Density-matrix conditions for tetrathiafulvalene in the Pariser–Parr–Pople model

The molecule is C₆H₄S₄, with the SMILES C1=CSC(=C2SC=CS2)S1. Its 10 heavy atoms, numbered in that order, have one π orbital each, and the 11 bonds are 1–2–…–9, 1–10, 4–10 and 5–9. The Hamiltonian is H = −t Σ hᵢⱼ + Σ εᵢnᵢ + U Σ nᵢ↑nᵢ↓ + Σ Vᵢⱼ(nᵢ − zᵢ)(nⱼ − zⱼ), where hᵢⱼ = Σσ (c†ᵢσ cⱼσ + h.c.) hops along a bond. Here t = 2.4 eV and U = 11.26 eV. The site energy εᵢ is −8 eV on sulfurs 3, 6, 9 and 10, and 0 elsewhere. The core charge zᵢ is 2 on atoms 3, 6, 9 and 10, and 1 elsewhere. The geometry is idealized as flat, with bonds of 1.4 Å, regular rings and radial bonds from the rings; 3–4–5–6 is trans. The last sum has each pair of atoms once. At r Å apart, Vᵢⱼ is Ohno's form U/√(1 + (Ur/14.4)²) rounded to 0.01 eV, which at the shortest distances gives 7.59 eV at 1.40 Å, 5.54 eV at 2.265 Å and 5.14 eV at 2.49 Å.

We bound E₀, the lowest energy of this finite lattice model with 14 π electrons and any spin, by minimizing ⟨H⟩ under conditions that every two-electron density matrix obeys. The dual solutions are verified in interval arithmetic.

Bounds are rounded outwards (lower ones down, upper ones up). Gaps, gains and their percentages come from the printed numbers.

The Hückel levels are −10.212, −9.735, −8.527 (twice), −2.400, −1.761, −0.188, 2.927 (twice) and 3.495 eV, so 14 free electrons close a shell below a gap of 3.115 eV. The best determinant found, which breaks spin symmetry with |n↑ − n↓| up to 0.32, gives E₀ ≤ −39.725 eV and a Lanczos vector of spin 0 over 14,400 determinants gives E₀ ≤ −40.871 eV, a correlation energy of 1.146 eV.

Averaged over spin rotations and the four permutations of the atoms that preserve H, the one- and two-electron density matrices have 719 distinct entries, which fix ⟨H⟩ and are tied by ⟨Σnᵢ⟩ = 14 and ⟨c†c(Σnᵢ − 14)⟩ = 0. Condition D asks for ⟨A†A⟩ ≥ 0 for every combination A of products cc, which gives blocks of 55 singlet and 45 triplet pairs. Alone, it lets all 91 electron pairs take the ground state of two electrons with the one-body terms divided by 13, after the products of charges are expanded. That energy is at least −7.4589 eV for a singlet and −7.4589 eV for a triplet, so E₀ ≥ 433.07 + 91×(−7.4589) = −245.6899 eV. This puts 6.84 electrons in one orbital.

Q does the same for c†c†, and G for c†c less a constant, with 100 charge and 100 spin operators. T1 and T2 ask for ⟨A†A + AA†⟩ ≥ 0 with A made of ccc or of c†cc, in which three-electron terms cancel; T2 has 1000 spin-½ and 450 spin-3/2 operators. Symmetry splits the blocks further.

conditions | largest block | seconds | E₀ ≥ | gap/correlation energy
DQ | 18 | 1.3 | −52.786 | 1040%
DG | 26 | 3.9 | −41.991 | 98%
DQG | 26 | 5.1 | −41.048 | 15%
DQG + T1 | 83 | 19 | −40.985 | 9.9%
DQG + T2 terms within a bond | 26 | 4.2 | −41.048 | 15%
DQG + T2 terms on any two atoms | 72 | 6.9 | −41.047 | 15%
DQG + T1 + T2 | 252 | 170 | −40.897 | 2.3%

The optima found violate the missing conditions by these lowest eigenvalues, for A with a unit vector of coefficients over distinct products of spin orbitals.

optimum | Q (singlet, triplet) | G (charge, spin) | T1 (spin ½, 3/2) | T2 (spin ½, 3/2)
D | −5.7, −5.5 | −40, −41 | −5.8, −5.6 | −41, −41
DQ | imposed | −1.9, −1.2 | −0.50, −0.31 | −1.9, −1.3
DG | −0.091, −0.026 | imposed | −0.041, −0.027 | −0.10, −0.058
DQG | imposed | imposed | −0.015, −0.0098 | −0.022, −0.012
DQG + T1 | imposed | imposed | imposed | −0.0080, −0.0068

A most violated T2 operator at the DQG optimum has 0.1%, 50.7% and 49.2% of its weight on one, two and three atoms. Of the 0.151 eV that T1 and T2 gain together, T1 alone brings 42% and T2 within bonds 0%. Taking one block out of DQG lowers its unrounded bound (in eV) by 10.824 for G's charge block, 0.383 for Q's singlets, 0.245 for Q's triplets, 0.206 for D's singlets and 0.133 for G's spin block, and by under 0.001 for D's triplets. Some of the uncertified optimal moments compare with the symmetry-averaged trial state's as follows.

moment | DQ | DQG | all five | trial state
⟨n₁⟩ | 1.317 | 1.289 | 1.279 | 1.276
⟨n₃⟩ | 1.386 | 1.474 | 1.487 | 1.490
⟨n₄⟩ | 1.594 | 1.473 | 1.468 | 1.468
⟨n₁↑n₁↓⟩ | 0.317 | 0.371 | 0.368 | 0.366
⟨n₃↑n₃↓⟩ | 0.386 | 0.499 | 0.516 | 0.519
⟨n₄↑n₄↓⟩ | 0.594 | 0.507 | 0.506 | 0.507
⟨h₁₂⟩ | 0.429 | 1.259 | 1.295 | 1.307
⟨h₁,₁₀⟩ | 0.467 | 1.004 | 1.008 | 1.010
⟨h₃₄⟩ | 0.568 | 0.676 | 0.666 | 0.662
⟨h₄₅⟩ | 0.199 | 0.891 | 0.916 | 0.924
⟨S₁·S₂⟩ | 0.000 | −0.207 | −0.216 | −0.218
⟨S₁·S₁₀⟩ | −0.0002 | −0.113 | −0.105 | −0.104
⟨S₃·S₄⟩ | −0.001 | −0.029 | −0.020 | −0.018
⟨S₄·S₅⟩ | −0.0002 | −0.129 | −0.141 | −0.143
natural occupation 6 | 1.453 | 1.955 | 1.958 | 1.959
natural occupation 7 | 1.025 | 1.676 | 1.738 | 1.759
natural occupation 8 | 1.000 | 0.225 | 0.219 | 0.218
natural occupation 9 | 1.000 | 0.132 | 0.092 | 0.077

As the electron number N varies, the first three rungs give these lower bounds.

N | best determinant | trial spin | E₀ ≤ | DQ | DG | DQG | last gap/correlation energy
12 | −48.360 | 0 | −49.443 | −77.132 | −49.817 | −49.594 | 14%
13 | −46.853 | 1/2 | −47.772 | −66.474 | −48.905 | −48.154 | 42%
14 | −39.725 | 0 | −40.871 | −52.786 | −41.991 | −41.048 | 15%
15 | −27.353 | 3/2 | −27.758 | −36.048 | −29.483 | −28.305 | 135%
16 | −10.096 | 0 | −10.466 | −15.625 | −11.474 | −10.529 | 17%